Delsarte–Yudin and Cohn–Woo three-point bounds for 12 particles on the sphere S⁸ with the Riesz repulsion 1/r^(3/2)

N = 12 classical particles lie on the unit sphere in ℝ⁹, and r is the chord between two. The energy E sums 1/r^(3/2) over all 66 pairs, and E₀ is its minimum.

Bounds are rounded outwards (lower ones down, upper ones up). The percentages that pairs and triples leave or close come from the printed bounds.

With t = x·y = 1 − r²/2, a pair has f(t) = 1/(2 − 2t)^(3/4). The zonal polynomials of S⁸ are P₁ = t, P₂ = (9t² − 1)/8, P₃ = (11t³ − 3t)/8, P₄ = (143t⁴ − 66t² + 3)/80, … By the addition theorem, each structure factor S_k = 1 + (1/6) Σ_pairs P_k(t) is a sum of squares. For h = Σ c_k P_k,
E = 72 c₀ − 6 h(1) + Σ_pairs (f − h) + 6 Σ_(k≥1) c_k S_k,
so E₀ ≥ 72 c₀ − 6 h(1) if h ≤ f and c₁, c₂, … ≥ 0.

Where should h touch f? The uniform moments are ⟨t^j⟩ = 0, 1/9, 0, … If S₁ to S_m vanished, a particle's 11 partners would have Σ t^j = 12⟨t^j⟩ − 1 = −1, 1/3, −1, … up to j = m. Rule m, the Gauss or Radau quadrature for these sums, puts w partners at each root t of a polynomial. As f's derivatives are nonnegative, its Hermite interpolant there is an h ≤ f. Each has c_k ≥ 0, and proves E₀ ≥ 6 Σ w f. The last column is the rule's own 1 + Σ w P_(m+1)(t), which no real configuration can make negative. All entries are calculated from the unrounded t and w.
m | polynomial | t (w) | f(t) | lower bound | S_(m+1)
1 | 11t + 1 | −1/11 (11) | 0.5570 | 36.764 | −0.27
2 | (t + 1)(15t + 1) | −1 (0.29), −1/15 (10.71) | 0.3536, 0.5665 | 37.024 | 0.98
At m = 3, 3t² + 12t + 1 has a root outside (−1, 1). Rule 2 has S₄ = 1.6, S₅ = 0.59, S₆ = 1.1, S₇ = 0.79, S₈ = 1.3, and nothing negative up to k = 14, so by duality those degrees add nothing.

For an explicit h of degree 2, round the nodes to −1, −0.1, −0.1 (doubled where h is tangent). Calculated unrounded and shown to 5 decimals, f's divided differences are
order 0: 0.35355, 0.55358, 0.55358
order 1: 0.22226, 0.37744
order 2: 0.17243
h = 0.35355 + 0.22226(t + 1) + 0.17243(t + 1)(t + 0.1)
= 0.59305 + 0.41193t + 0.17243t²
= 0.61221 + 0.41193 P₁ + 0.15327 P₂.
Here f − h = (t + 1)(t + 0.1)² f⁽³⁾(ξ)/6 ≥ 0, h(1) = 1.17741 and E₀ ≥ 37.01.

Could real particles follow rule 2? Call its shells A, B. The polynomials ℓ_a = Σ ℓ_ak P_k that are 1 on shell a and 0 on the others are −0.0714 − 1.0714 P₁, 1.0714 + 1.0714 P₁. Sums of their products would be uniform averages, so a pair in shell c, at t, would carry 12 Σ ℓ_ak ℓ_bk P_k(t)/n_k − ℓ_a(1)δ_bc − ℓ_b(1)δ_ac triangles with the other sides a and b, where n_k = 1, 9 counts harmonics. The table uses the unrounded t and ℓ.
ab on c | Gram determinant | count
AA on A | −4 | 0.816
AB on A | −1.138 | −1.531
BB on A | −0.018 | 12.245
AA on B | −1.138 | −0.041
AB on B | −0.018 | 0.327
BB on B | 0.986 | 9.388
The count is negative for AB on A and AA on B. The count is positive, although a negative determinant forbids the triangle, for AA on A, BB on A and AB on B.

For three distinct particles x, y, z let u = x·y, v = x·z, p = y·z − uv and q = (1 − u²)(1 − v²). The zonal polynomials of the azimuths about x become Q₀ = 1, Q₁ = p, Q₂ = (8p² − q)/7, Q₃ = (10p³ − 3pq)/7, Q₄ = (40p⁴ − 20p²q + q²)/21, Q₅ = (56p⁵ − 40p³q + 5pq²)/21, … Averaged over triples, M_k[i, j] = 10⟨u^i v^j Q_k⟩ + ⟨u^(i+j) (1 − u²)^k⟩ is positive semidefinite, by the same addition theorem, and the Gram determinant requires q ≥ p². A semidefinite program adds this up to total degree D, and interval arithmetic verifies its bound.
D | moments | nearest shells t (w) with w > 0.06, uncertified | lower bound | seconds
4 | 10 | −1 (0.3), −0.12 (3.7), −0.04 (7) | 37.057 | 0.09
6 | 22 | −0.85 (0.4), −0.09 (7.2), 0.0001 (3.4) | 37.0871 | 0.3
8 | 40 | −1 (0.1), −0.95 (0.1), −0.23 (2.7), −0.02 (8) | 37.1241 | 0.2
10 | 66 | −1 (0.2), −0.19 (4.2), 0 (6.6) | 37.1248 | 2.0
12 | 101 | −1 (0.2), −0.19 (4.2), 0 (6.6) | no gain | 0.98
14 | 146 | −1 (0.2), −0.19 (4.2), 0 (6.6) | no gain | 3.3

The best of 1000 numerical descents has, numerically, the same distances around every particle. Its pairs lie at t = −1/3 (×18), 0 (×48), where f = 0.4792, 0.5946. Its verified energy gives 37.1248 ≤ E₀ ≤ 37.1668. Random positions average 43.248, so the correlation energy (the amount that the upper bound saves) is 6.081. Pairs alone leave 2.3% of the correlation energy. Triples close 23.1% of that at D = 4, 44.2% at D = 6, 70.1% at D = 8, 70.6% at D = 10, 70.6% at D = 12 and 70.6% at D = 14, leaving 0.69%.

At D = 6 the gain over pairs (uncertified) falls to 15% without M₁ and 25% without M₂. It stays above 95% without any one of q ≥ p², M₀ and M₃. At D = 10, S₁ to S₄ are 0, 0.029, 1.0, 1.5 in the relaxed optimum (where 0 means under 10⁻⁴) and 0, 0, 1.2, 1.2 in the trial. On the trial, the certificate's slack comes from M₂ (81%), pairs off the contacts (17%) and smaller terms (2%). No pair's slack can exceed the gap, so interval bounds on it show that a ground state has every r ≥ 0.71.